Relaxation rate of a birth–death process with saturable gain

A count n = 0, 1, 2, … rises by one at rate b(n) = 2(n + 1)/(n + 3) (saturable gain) and falls by one at rate d(n) = 0.5n + 4n/(n² + 1) (decay + substrate-inhibited removal). Bound the generator's gap Δ, with no cut-off on n.

Bounds are rounded outwards (lower ones down, upper ones up), and the constant B in Hardy's inequality is rounded up. Percentages come from the printed bounds.

For any observable f, the differences f(n+1) − f(n) decay under a tridiagonal matrix whose row n is −d(n), a(n) = b(n) + d(n+1), −b(n+1). Constants drop out, so its lowest level is Δ. A positive trial vector with successive ratios v(n) gives Chen's Barta-type bound Δ ≥ inf κ(n), κ = a(n) − d(n)/v(n−1) − b(n+1)v(n).
With v = 1, κ = (n⁶ + 9n⁵ + 13n⁴ − 33n³ − 116n² − 18n + 104)/[2(n + 3)(n + 4)(n² + 1)(n² + 2n + 2)], and runs 13/6, −0.1, −1/30, 0.146, 0.257, 0.324, …. Its least value is at n = 1, and gives no bound.
With v = 3/2, κ = (n⁷ + 6n⁶ + 22n⁵ + 44n⁴ + 3n³ − 186n² + 30n + 240)/[6(n + 3)(n + 4)(n² + 1)(n² + 2n + 2)], and runs 5/3, 2/15, 1/6, 0.332, 0.487, 0.636, …. Its least value is at n = 1, so Δ ≥ 2/15.

From π(n+1)/π(n) = b(n)/d(n+1), the equilibrium π runs 0.689, 0.184, 0.071, 0.031, 0.014, 0.0062, 0.0026, …, with median 0. Hardy's inequality gives Δ ≥ 1/(4B), where B is the largest product of a tail's probability and the resistance Σ1/(πb) between it and the median. From the unrounded π, the largest is 0.0560 × 19.4 for n ≥ 3. So Δ ≥ 1/(4 × 1.09) ≥ 0.229.

To force κ ≥ x, take p(n) = b(n+1)v(n) from the pivots p(n) = a(n) − x − b(n)d(n)/p(n−1):
n | b | d | a | p at x = 0.56, rounded down | at 0.58, up
0 | 2/3 | 0 | 19/6 | 2.6 | 2.59
1 | 1 | 2.5 | 3.6 | 2.07 | 2.06
2 | 1.2 | 2.6 | 3.9 | 1.83 | 1.81
3 | 4/3 | 2.7 | 218/51 | 1.74 | 1.71
4 | 10/7 | 50/17 | 855/182 | 1.72 | 1.67
5 | 1.5 | 85/26 | 381/74 | 1.73 | 1.64
6 | 14/9 | 135/37 | 2527/450 | 1.77 | 1.58
7 | 1.6 | 4.06 | 396/65 | 1.86 | 1.41
8 | 18/11 | 292/65 | 5931/902 | 2.06 | 0.782
9 | 5/3 | 405/82 | 2140/303 | – | −4.04
As p(8) ≥ (6/5)b(9), continue with v = 6/5. Then κ(9 + j) − 0.56 ≥ (25j⁷ + 1662j⁶ + 47146j⁵ + 737888j⁴ + 6857367j³ + 37643490j² + 112127646j + 138017064)/[300(j + 12)(j + 13)(j² + 18j + 82)(j² + 20j + 101)] ≥ 0, so Δ ≥ 0.56. The pivot −4.04 shows that a finite block has a level at or below 0.58, so Δ ≤ 0.58.

The same two tests, with x optimized:
pivots kept | tail v | Δ ≥ | Δ ≤ | width over the best upper bound | seconds
2 | 7/5 | 0.176 | 1.79 | 284% | 0.3
5 | 6/5 | 0.549 | 0.740 | 34% | 0.4
7 | 11/10 | 0.5661 | 0.612 | 8.1% | 0.3
9 | 21/20 | 0.56851 | 0.5771 | 1.5% | 0.3
11 | 21/20 | 0.568600 | 0.5698 | 0.21% | 0.3
14 | 51/50 | 0.568640 | 0.568672 | 0.0056% | 0.4
16 | 51/50 | 0.568640 | 0.568643 | <0.001% | 0.4

So 0.568640 ≤ Δ ≤ 0.568643, a width of under 0.001% of the upper bound. Hardy reaches 40% of that bound, and v = 3/2 reaches 23%. The test function n has ⟨b⟩/Var n ≈ 0.806/1.03, about 1.38 times that bound (uncertified).